Casimir bounds for V₁₆ as an octagonal antiprism

All 16 sites are V⁴⁺ (s = 1/2). H = Σ J Sᵢ·Sⱼ over 32 bonds (model values, cm⁻¹):
J = 120 on 1–9, 1–10, 2–10, 2–11, 3–11, 3–12, 4–12, 4–13, 5–13, 5–14, 6–14, 6–15, 7–15, 7–16, 8–9, 8–16
J = 60 on 1–2, 1–8, 2–3, 3–4, 4–5, 5–6, 6–7, 7–8, 9–10, 9–16, 10–11, 11–12, 12–13, 13–14, 14–15, 15–16
Bound E₀, the lowest of its 65,536 energies, by splitting H into solvable pieces.

Bounds are rounded outwards (lower ones down, upper ones up). Gaps come from the printed bounds.

If H is a sum of pieces, E₀ is at least the sum of their lowest eigenvalues. S(A) sums the spins on the sites A, so S(A)² = Σ s(s+1) + 2Σ Sᵢ·Sⱼ. Two such spins of sizes a and b, coupled to c (written a ⊗ b → c), have S(A)·S(B) = [c(c+1) − a(a+1) − b(b+1)]/2. Images are under the 32 symmetries generated by (2 8)(3 7)(4 6)(9 10)(11 16)(12 15)(13 14), (1 2 3 4 5 6 7 8)(9 10 11 12 13 14 15 16) and (1 9 8 16 7 15 6 14 5 13 4 12 3 11 2 10).

Minimizing each bond, E₀ ≥ −16×60×(1/2)×(1/2 + 1) − 16×120×(1/2)×(1/2 + 1) = −2160. That would need S₁·S(2,8,9,10) = −4×0.75 = −3, below its minimum −1.5.

A star is a site with some of its neighbours. A linear program shares the couplings among stars:
  30 S₁·S(2,9,10) ≥ −30×(1/2)×(3/2 + 1) = −37.5 [32 images]
Pairs in several pieces get their full J: 2×30 = 60 on 1–2; 4×30 = 120 on 1–9 (and pairs equivalent by symmetry). So E₀ ≥ −32×37.5 = −1200. No weights do better: ⟨Sᵢ·Sⱼ⟩ = −0.25 on 1–2; −0.5 on 1–9 (and images) obeys all such inequalities at this energy. But it makes S(1,2,10)² = 2.25 + 2×(−0.25 − 2×0.5) = −0.25, below its minimum 0.75.

Adding triangles:
  30 S(1,2,10)² ≥ 30×(1/2)×(3/2) = 22.5 [16 images]
Pairs in several pieces get their full J: 2×60 = 120 on 1–9 (and pairs equivalent by symmetry). Subtract the squares' s(s+1) terms, 1440×0.75 = 1080. So E₀ ≥ 16×22.5 − 1080 = −720.

Any state's mean energy bounds E₀ from above. A collinear state with 2…7, 9 down frustrates 14 bonds and gives −14×30 − 4×15 + 12×15 + 2×30 = −240. In a coupled state Sᵢ acts as gᵢS(A) (projection theorem), with g = 1 at first. Joining A to B adds the energy K times the product S(A)·S(B), where K = Σ J gᵢgⱼ over the bonds between them:
  S₈ with S₁₆, 1/2 ⊗ 1/2 → 0: product (0 − 0.75 − 0.75)/2 = −0.75, K = 120, energy −90.
  S₆ with S₁₄, 1/2 ⊗ 1/2 → 0: product (0 − 0.75 − 0.75)/2 = −0.75, K = 120, energy −90.
  S₂ with S₁₀, 1/2 ⊗ 1/2 → 0: product (0 − 0.75 − 0.75)/2 = −0.75, K = 120, energy −90.
  S₅ with S₁₃, 1/2 ⊗ 1/2 → 0: product (0 − 0.75 − 0.75)/2 = −0.75, K = 120, energy −90.
  S₇ with S₁₅, 1/2 ⊗ 1/2 → 0: product (0 − 0.75 − 0.75)/2 = −0.75, K = 120, energy −90.
  S₁ with S₉, 1/2 ⊗ 1/2 → 0: product (0 − 0.75 − 0.75)/2 = −0.75, K = 120, energy −90.
  S₃ with S₁₁, 1/2 ⊗ 1/2 → 0: product (0 − 0.75 − 0.75)/2 = −0.75, K = 120, energy −90.
  S₄ with S₁₂, 1/2 ⊗ 1/2 → 0: product (0 − 0.75 − 0.75)/2 = −0.75, K = 120, energy −90.
So E₀ ≤ −8×90 = −720, with S = 0.

method | certified E₀ | relative gap to −720.00
32 bonds | ≥ −2160.00 | 200%
+ 176 stars | ≥ −1200.00 | 67%
+ 16 triangles | ≥ −720.00 | 0
SDP, ⟨O†O⟩ ≥ 0 for O linear in the spins (8 moments, <0.1 s) | ≥ −1060.19 | 47%
SDP, O quadratic (220 moments, 0.2 s) | ≥ −720.001 | <0.001%
collinear | ≤ −240.00 | 67%
coupled | ≤ −720.00 | 0

The bounds meet: E₀ = −720 cm⁻¹ exactly, and the coupled state minimizes every piece of the last split at once.